A sum of squares for three coupled anharmonic coordinates

(a) A particle in three dimensions has H = −∇² + V with V = x⁴ + x²y²/4 + 4y⁴ + y²z²/4 + 9z⁴ (ħ²/2m = 1). E₀ is its lowest energy. Enclose E₀ between a sum of squares and a Gaussian.
(b) As in (a), with V = x⁴ + x²y²/4 + 4y⁴ + 2y²z² + 9z⁴.
(c) As in (a), with V = x⁴ + x²y²/4 + 4y⁴ + 4y²z² + 9z⁴.

Bounds are rounded outwards (lower ones down, upper ones up). Gaps and percentages come from the rounded numbers as printed.

(a) For any real vector field W, H = ΣAᵢ†Aᵢ + U with Aᵢ = ∂ᵢ + Wᵢ and U = V + div W − |W|². So E₀ ≥ min U.

W = (3x/2, 3y/2, 3z/2) has div W = 9/2 and |W|² = 9x²/4 + 9y²/4 + 9z²/4, so
  U = x⁴ + x²y²/4 + 4y⁴ + y²z²/4 + 9z⁴ − 9x²/4 − 9y²/4 − 9z²/4 + 9/2
    = (x² + y²/8 − 9/8)² + (255/64)(y² + 8z²/255 − 21/85)² + (2294/255)(z² − 9/74)² + 423/148
and E₀ ≥ 423/148 > 2.85.

W = (x, 2y, 2z) has div W = 5 and |W|² = x² + 4y² + 4z², so
  U = x⁴ + x²y²/4 + 4y⁴ + y²z²/4 + 9z⁴ − x² − 4y² − 4z² + 5
    = (x² + y²/8 − 1/2)² + (255/64)(y² − 8z²/85 − 124/255)² + (762/85)(z² − 371/1524)² + y²z² + 3329/1016
and E₀ ≥ 3329/1016 > 3.27.

Upper bound. Let ψ² be Gaussian with variances (α, β, δ) and mean 0, so that its kinetic energy is 1/(4α) + 1/(4β) + 1/(4δ). Here ⟨V⟩ = 3α² + αβ/4 + 12β² + βδ/4 + 27δ². With α = 1/3, β = 1/4 and δ = 1/6, E₀ ≤ (3/4 + 1 + 3/2) + (1/3 + 1/48 + 3/4 + 1/96 + 3/4) = 491/96 < 5.12.

So 3.27 ≤ E₀ ≤ 5.12, a gap of 37% of the zero-point energy. Numerically (uncertified) E₀ ≈ 4.979. On the same scale the lower bounds 2.85 and 3.27 miss it by 43% and 34%, and the upper by 2.8%.

(b) W = (4x/3, 4y/3, 4z/3) has div W = 4 and |W|² = 16x²/9 + 16y²/9 + 16z²/9, so
  U = x⁴ + x²y²/4 + 4y⁴ + 2y²z² + 9z⁴ − 16x²/9 − 16y²/9 − 16z²/9 + 4
    = (x² + y²/8 − z²/4 − 8/9)² + (255/64)(y² + 10z²/51 − 448/2295)² + (448/51)(z² − 55/504)² + x²z²/2 + y²z²/2 + 2791/945
and E₀ ≥ 2791/945 > 2.95.

W = (x, 2y, 2z) has div W = 5 and |W|² = x² + 4y² + 4z², so
  U = x⁴ + x²y²/4 + 4y⁴ + 2y²z² + 9z⁴ − x² − 4y² − 4z² + 5
    = (x² + y²/8 − 1/2)² + (255/64)(y² + 16z²/85 − 124/255)² + (753/85)(z² − 139/753)² + y²z²/2 + 880/251
and E₀ ≥ 880/251 > 3.50.

Upper bound. Here ⟨V⟩ = 3α² + αβ/4 + 12β² + 2βδ + 27δ². With α = 1/3, β = 1/4 and δ = 1/6, E₀ ≤ (3/4 + 1 + 3/2) + (1/3 + 1/48 + 3/4 + 1/12 + 3/4) = 83/16 < 5.19.

So 3.50 ≤ E₀ ≤ 5.19, a gap of 33% of the zero-point energy. Numerically (uncertified) E₀ ≈ 5.046. On the same scale the lower bounds 2.95 and 3.50 miss it by 42% and 31%, and the upper by 2.9%.

(c) W = (3x/2, 3y/2, 3z/2) has div W = 9/2 and |W|² = 9x²/4 + 9y²/4 + 9z²/4, so
  U = x⁴ + x²y²/4 + 4y⁴ + 4y²z² + 9z⁴ − 9x²/4 − 9y²/4 − 9z²/4 + 9/2
    = (x² + y²/8 − 9/8)² + (255/64)(y² + 8z²/17 − 21/85)² + (138/17)(z² − 15/184)² + y²z²/4 + 10809/3680
and E₀ ≥ 10809/3680 > 2.93.

W = (x, 2y, 7z/3) has div W = 16/3 and |W|² = x² + 4y² + 49z²/9, so
  U = x⁴ + x²y²/4 + 4y⁴ + 4y²z² + 9z⁴ − x² − 4y² − 49z²/9 + 16/3
    = (x² − 1/2)² + 4(y² + z²/2 − 1/2)² + 8(z² − 31/144)² + x²y²/4 + 9623/2592
and E₀ ≥ 9623/2592 > 3.71.

Upper bound. Here ⟨V⟩ = 3α² + αβ/4 + 12β² + 4βδ + 27δ². With α = 1/3, β = 1/4 and δ = 1/6, E₀ ≤ (3/4 + 1 + 3/2) + (1/3 + 1/48 + 3/4 + 1/6 + 3/4) = 253/48 < 5.28.

So 3.71 ≤ E₀ ≤ 5.28, a gap of 31% of the zero-point energy. Numerically (uncertified) E₀ ≈ 5.118. On the same scale the lower bounds 2.93 and 3.71 miss it by 43% and 28%, and the upper by 3.2%.